An electron in a layer with a Coulomb-like wall potential and an electric field: Temple and Lehmann bounds

In effective atomic units, H = −½ d²/dz² − 0.5/z − 5z acts in the 1D continuum region 0 < z < 1, with ψ = 0 on both walls. The electric force is 5, towards the right wall. Enclose E, the second level.

Bounds, including intermediate ones, are rounded outwards (lower ones down, upper ones up). Gaps and percentages come from the printed numbers.

If E < ρ ≤ E₃, the third level, then (H − E)(H − ρ) ≥ 0. That gives Temple's E ≥ ⟨H⟩ − variance/(ρ − ⟨H⟩) whenever ⟨H⟩ < ρ. The term −5z is at least −5. Removing the wall at z = 1 lowers every level, to the Coulomb level n = 3, so E₃ ≥ −0.5²/(2·3²) − 5 ≥ −5.014. A share 0.053 of the kinetic energy holds −0.5/z above its level n = 1, −0.125/0.053. The other 0.947 sees the empty cavity, whose third level exceeds 44.41, so E₃ ≥ 0.947·44.41 − 0.125/0.053 − 5 ≥ 34.69. The tangent 0.5/z ≤ (3/32)/z² + 2/3 turns the empty cavity's Bessel order 1/2 into 1/4. That function's third positive zero exceeds 9.042, so E₃ ≥ 9.042²/2 − 2/3 − 5 ≥ 35.21. Rounding down, take ρ = 35.

Put z = x and write ψ = f(x). On 0 < x < 1,
  Hf = [−x f″ − (1 + 10x²)f]/(2x).
The measure is dx, and f needs f(0) = 0 and f(1) = 0. The first four basis functions are
  f₁ = x − x²,  Hf₁ = 1/2 + ½x − 5x² + 5x³
  f₂ = x² − x³,  Hf₂ = −1 + (5/2)x + ½x² − 5x³ + 5x⁴
  f₃ = x³ − x⁴,  Hf₃ = −3x + (11/2)x² + ½x³ − 5x⁴ + 5x⁵
  f₄ = x⁴ − x⁵,  Hf₄ = −6x² + (19/2)x³ + ½x⁴ − 5x⁵ + 5x⁶
i, j | ⟨fᵢ, fⱼ⟩ | ⟨fᵢ, Hfⱼ⟩ | ⟨Hfᵢ, Hfⱼ⟩
1, 1 | 1/30 | 1/24 | 13/84
1, 2 | 1/60 | 2/105 | 29/336
2, 2 | 1/105 | 1/35 | 1441/2520
1, 3 | 1/105 | 1/84 | 62/315
2, 3 | 1/168 | 8/315 | 461/720
3, 3 | 1/252 | 131/5040 | 1333/1540
1, 4 | 1/168 | 11/1260 | 271/1008
2, 4 | 1/252 | 107/5040 | 3251/4620
3, 4 | 1/360 | 131/5544 | 15923/15840
4, 4 | 1/495 | 421/18480 | 873839/720720

The 2×2 secular equation 7ε² − 126ε + 146 = 0 has roots 1.2449 and 16.756 (rounded up), so E ≤ 16.756. Lehmann's vector, which maximizes the Temple bound, is near
  f = 13f₁ − 25f₂ = 13x − 38x² + 25x³,
  Hf = 63/2 − 56x − (155/2)x² + 190x³ − 125x⁴,
with ⟨H⟩ = 10515/632 ≈ 16.64 and variance 158.4. Subtracting 158.4/18.36 ≈ 8.63 gives E ≥ 8.01.
The 3×3 secular equation 12ε³ − 771ε² + 10220ε − 11236 = 0 has roots 1.2074, 16.756 and 46.288 (rounded up), so E ≤ 16.756. Lehmann's vector is near
  f = 6f₁ − 12f₂ + f₃ = 6x − 18x² + 13x³ − x⁴,
  Hf = 15 − 30x − (61/2)x² + (181/2)x³ − 65x⁴ + 5x⁵,
with ⟨H⟩ = 12251/740 ≈ 16.56 and variance 157.4. Subtracting 157.4/18.44 ≈ 8.54 gives E ≥ 8.02.
The 4×4 secular equation ε⁴ − 158.000ε³ + 6791.59ε² − 76817.6ε + 82966.5 ≈ 0 has roots 1.2049, 15.692, 46.283 and 94.822 (rounded up), so E ≤ 15.692. Lehmann's vector is near
  f = 8f₁ + 7f₂ − 69f₃ + 47f₄ = 8x − x² − 76x³ + 116x⁴ − 47x⁵,
  Hf = −3 + (457/2)x − 698x² + 417x³ + (807/2)x⁴ − 580x⁵ + 235x⁶,
with ⟨H⟩ = 273651/17422 ≈ 15.707 and variance 2.055. Subtracting 2.055/19.29 ≈ 0.107 gives E ≥ 15.600.

More polynomials close the gap, which is given relative to Δ = E₃ − E ≈ 24.5:
functions | Ritz upper | Temple with Ritz's vector | Lehmann lower | gap/Δ | seconds
2 | 16.8 | 8.0 | 8.0 | 0.36 | 0.002
3 | 16.8 | 8.0 | 8.1 | 0.36 | 0.004
4 | 15.692 | 15.457 | 15.610 | 0.0033 | 0.004
5 | 15.690 | 15.475 | 15.612 | 0.0032 | 0.005
7 | 15.68048 | 15.67950 | 15.68014 | 1.4e-5 | 0.008
9 | 15.68046233 | 15.68046131 | 15.68046200 | 1.3e-8 | 0.01

The lower bound that each floor gives, with four functions (the last is min Hψ/ψ for a polynomial with two nodes):
floor | ρ | Lehmann
free atom | −5.014 | no bound
shared kinetic energy | 34.69 | 15.6088
inverse-square tangent | 35.21 | 15.6116
local energy | 40.1 | 15.6323
At ρ = 35, raising the lower bound from 15.610 to 15.68046200 closes 86% of the 4-function gap.

Local-energy bounds on the same level with ∂ψ/∂z = −σψ at z = 1:
σ | lower | upper
0 | 7.112 | 7.113
1 | 8.012 | 8.013
10 | 12.464 | 12.465
∞ (ψ = 0) | 15.680 | 15.681